Metropolis dynamics of the Lifson–Roig helix–coil model

Each residue of an infinite chain is coil (c) or helical (h). A configuration's weight has a factor 2 for each h between two h's and 1/2 for each h that is next to a c. Each site flips at the rate min(1, new weight/old weight). Bound the generator's gap Δ in equilibrium.

All bounds are rounded outwards (lower ones down, upper ones up). The percentage width comes from the printed bounds, as does the percentage after “at least”, which is rounded down.

Minus the generator is H = Σhᵢ, where hᵢ flips site i (the dot), and is a projector times the sum g of its two rates:
context | c → h | h → c | g
cc·cc cc·ch cc·hc ch·cc ch·ch hc·cc hc·ch hc·hc | 1/2 | 1 | 3/2
cc·hh ch·hc hc·hh hh·cc hh·ch | 1 | 1/2 | 3/2
ch·hh hh·hc | 1 | 1/8 | 9/8
hh·hh | 1 | 1/32 | 33/32

Path coupling gives Δ ≥ κ if a one-site difference between two copies always heals faster, by κ, than it spreads. It spreads to a neighbour at the difference of that neighbour's two flip rates. The worst contexts, one for each net rate:
context | healing rate | spreading rates at offsets −2,−1,1,2 | net
cchh·hchc | 9/8 | 1/2, 7/8, 1/2, 0 | −3/4
cchh·hhhh | 33/32 | 1/2, 7/8, 15/32, 3/32 | −29/32
cchh·hhhc | 33/32 | 1/2, 7/8, 15/32, 3/8 | −19/16
ccch·hhcc | 9/8 | 1/2, 1/2, 7/8, 1/2 | −5/4
cchh·hhcc | 33/32 | 1/2, 7/8, 7/8, 1/2 | −55/32
So it fails.

On 2 free sites (in parentheses) between fixed ones, the slowest blocks of H are
cc(cc,ch,hc,hh)hc (and 3 more with this spectrum): [[2,−1,−1,0], [−2,4,0,−2], [−2,0,4,−2], [0,−1,−1,2]]/2, eigenvalues 0, 1, 2, 3
cc(cc,ch,hc,hh)hh (and 3 more with this spectrum): [[12,−8,−4,0], [−4,12,0,−8], [−8,0,16,−8], [0,−4,−1,5]]/8, characteristic polynomial x(32x³ − 180x² + 312x − 165), eigenvalues 0, 1.02, 1.80, 2.80
ch(cc,ch,hc,hh)hc: [[8,−4,−4,0], [−8,16,0,−8], [−8,0,16,−8], [0,−1,−1,2]]/8, characteristic polynomial x(x − 2)(4x² − 13x + 6), eigenvalues 0, (13 − √73)/8, 2, (13 + √73)/8
ch(cc,ch,hc,hh)hh (and 1 more with this spectrum): [[48,−32,−16,0], [−16,48,0,−32], [−32,0,64,−32], [0,−4,−1,5]]/32, characteristic polynomial x(128x³ − 660x² + 1008x − 429), eigenvalues 0, 0.711, 1.75, 2.70
hh(cc,ch,hc,hh)hh: [[64,−32,−32,0], [−16,48,0,−32], [−16,0,48,−32], [0,−1,−1,2]]/32, characteristic polynomial x(2x − 3)(32x² − 114x + 69), eigenvalues 0, (57 − √1041)/32, 3/2, (57 + √1041)/32

On 3 free sites, the slowest blocks of H are
ch(ccc,cch,chc,chh,hcc,hch,hhc,hhh)hc: [[48,−16,−16,0,−16,0,0,0], [−32,80,0,−32,0,−16,0,0], [−32,0,96,−32,0,0,−32,0], [0,−16,−16,64,0,0,0,−32], [−32,0,0,0,80,−16,−32,0], [0,−32,0,0,−32,96,0,−32], [0,0,−16,0,−16,0,64,−32], [0,0,0,−4,0,−1,−4,9]]/32, characteristic polynomial x(2x − 3)(x − 3)(128x⁵ − 1572x⁴ + 7148x³ − 14727x² + 13241x − 3723), eigenvalues 0, 0.495, 3/2, 1.80, 2.15, …
ch(ccc,cch,chc,chh,hcc,hch,hhc,hhh)hh (and 1 more with this spectrum): [[64,−32,−16,0,−16,0,0,0], [−16,64,0,−32,0,−16,0,0], [−32,0,96,−32,0,0,−32,0], [0,−16,−4,52,0,0,0,−32], [−32,0,0,0,96,−32,−32,0], [0,−32,0,0,−16,80,0,−32], [0,0,−16,0,−16,0,64,−32], [0,0,0,−4,0,−1,−1,6]]/32, eigenvalues 0, 0.569, 1.33, 1.81, 2.11, …

A short certificate, checked exactly, is M = 0.5{h₁,h₂} + 0.5{h₂,h₃} + {h₁,h₃} + ΣᵢΣ_P aᵢ(P) g(P) Pᵢ ≥ 0, where h = Σg(P) P, with one projector P for each context:
context | g | a₁, a₂, a₃ | g − Σa
cc·cc | 3/2 | 0.2, 0.8, 0.27 | 0.23
cc·ch | 3/2 | 0.15, 1, 0.12 | 0.23
cc·hc | 3/2 | 0.65, 0.15, 0.47 | 0.23
cc·hh, hc·hh | 3/2 | 0.55, 0.5, 0.22 | 0.23
ch·cc | 3/2 | 0.5, 0.2, 0.57 | 0.23
ch·ch | 3/2 | 0.25, 0.3, 0.72 | 0.23
ch·hc | 3/2 | 0.65, 0, 0.62 | 0.23
ch·hh | 9/8 | 0.46, 0.2, 0.23 | 0.235
hc·cc | 3/2 | 0.1, 1, 0.17 | 0.23
hc·ch | 3/2 | 0.2, 1, 0.07 | 0.23
hc·hc | 3/2 | 0.8, 0.3, 0.17 | 0.23
hh·cc | 3/2 | 0.25, 0.5, 0.52 | 0.23
hh·ch | 3/2 | 0.2, 0.5, 0.57 | 0.23
hh·hc | 9/8 | 0.25, 0.19, 0.45 | 0.235
hh·hh | 33/32 | 0.35, 0.1, 0.35 | 0.23125
The anticommutators have total weight 1 at each distance up to 2, as in H², and farther terms commute and have products ≥ 0. So the translates of M add up to at most H² − 0.23H, and Δ ≥ 0.23.

The transfer matrix on cc, ch, hc, hh is [[2,2,0,0], [0,0,1,1], [2,2,0,0], [0,0,1,4]]/2. From x(4x³ − 12x² + 6x + 3) = 0 its top eigenvalue is 2.131, with left vector (1, 1, 1.131, 3.820) and right (1, 1.131, 1, 3.820). Unrounded, these give P(ccc) = 0.026, P(cch) = 0.030, P(chc) = 0.013, P(chh) = 0.050, P(hcc) = 0.030, P(hch) = 0.034, P(hhc) = 0.050, P(hhh) = 0.767.

Upper bounds. A test function Σₓe^(ikx)uₓ gives Δ ≤ f/S, its Dirichlet form over its variance, per site. Below, [w] is 1 where the string w occurs and 0 elsewhere. For u = [hh] at k = 0, f sums probability × rate × |change|² over one direction of each move that contributes: c(h→c)hc 0.00308 × 1 × 1; c(h→c)hh 0.0471 × 1/2 × 1; ch(h→c)c 0.00308 × 1 × 1; ch(h→c)hc 0.00289 × 1/2 × 4; ch(h→c)hh 0.0442 × 1/8 × 4; hh(h→c)c 0.0471 × 1/2 × 1; hh(h→c)hc 0.0442 × 1/8 × 4; hh(h→c)hh 0.676 × 1/32 × 4. S is the Fourier sum of the covariances at all distances, and both come from unrounded values. The best few distinct bounds from each length of string, with k the best multiple of π/2 or π/3 for each u:
u | mean | covariance at distance 0, 1, … | k | S | f | Δ ≤
[c] | 0.119 | 0.105, 0.0418, 0.0252 | 0 | 0.299 | 0.100 | 0.335
[cc] | 0.0560 | 0.0529, 0.0232, 0.00920 | 0 | 0.142 | 0.106 | 0.747
[hh] | 0.817 | 0.149, 0.0991, 0.0520 | 0 | 0.580 | 0.188 | 0.325
[chh] | 0.0502 | 0.0477, −0.00252, −0.00252 | 0 | 0.03209 | 0.02873 | 0.896
[hhh] | 0.767 | 0.179, 0.132, 0.0873 | 0 | 0.821 | 0.283 | 0.345
[hhhh] | 0.720 | 0.202, 0.157, 0.116, 0.0769 | 0 | 1.08 | 0.406 | 0.376
Optimizing u on 3, 4, 5, 7, 9 sites (4, 8, 16, 64, 256 parameters, 0.4 s) gives Δ ≤ 0.3104, 0.3093, 0.3086, 0.3082, 0.3081 at k = 0.

Lower bounds. Let εₘ be the least nonzero level of m consecutive terms with the worst fixed boundary. Terms more than 2 apart commute, so their products are ≥ 0, and ‖h‖ ≤ 3/2. Squaring the block and adding its translates, as Knabe did, then gives Δ ≥ (mεₘ − 2² × 3/2)/(m − 2), which no length below makes positive. More flexibly, a semidefinite program makes Σᵢⱼhᵢhⱼ/(m − |i − j|) − γΣhᵢ/m + Y⊗1 − 1⊗Y ≥ 0 on the block, where Y acts on the excited states of m − 1 terms, within each class of strings that they connect. Over all translates Y cancels and only distant products are missing, so H² ≥ γH and Δ ≥ γ.
m | largest matrix | εₘ ≥ | that boundary | unknowns in Y | γ | seconds
3 | 8 | 0.4952 | ch…hc | 96 | 0.249 | 0.05
4 | 16 | 0.4285 | ch…hc | 448 | 0.272 | 0.1
5 | 32 | 0.3961 | ch…hc | 1920 | 0.291 | 2
6 | 64 | 0.3751 | ch…hc | 7936 | 0.3008 | 74
7 | 128 | 0.3612 | ch…hc | – | not run | 0.1
8 | 256 | 0.3514 | ch…hc | – | not run | 0.6

What mattered at m = 5. Each version of that inequality is limited by a worst block state (uncertified), whose products at distance 0, 1, … add up to about the best γ, in units of its energy. With Y = 0 it has 14.9, 21.6, 27.0, 21.6, 14.9% of its energy on successive terms, whereas Y forces equal shares.
version | % of its energy in the leading contexts | products by distance | γ
Y = 0 | hh·hh: 21, ch·hh: 16, hh·hc: 16, hc·hh: 10, the rest: 37 | 1.2828, −0.8618, −0.3296, 0.0048, 0.0018 | 0.0980
no products beyond distance 2 | hh·hh: 17, cc·hh: 13, hh·cc: 13, ch·hh: 12, the rest: 45 | 1.331, −0.738, −0.334 | 0.258
full | hh·hh: 31, cc·hh: 10, hh·cc: 10, ch·hh: 10, the rest: 39 | 1.281, −0.727, −0.271, 0.004, 0.005 | 0.291

So 0.3008 ≤ Δ ≤ 0.3081, a width of 2.4% of the upper bound. The level ε₈ exceeds Δ by at least 14%.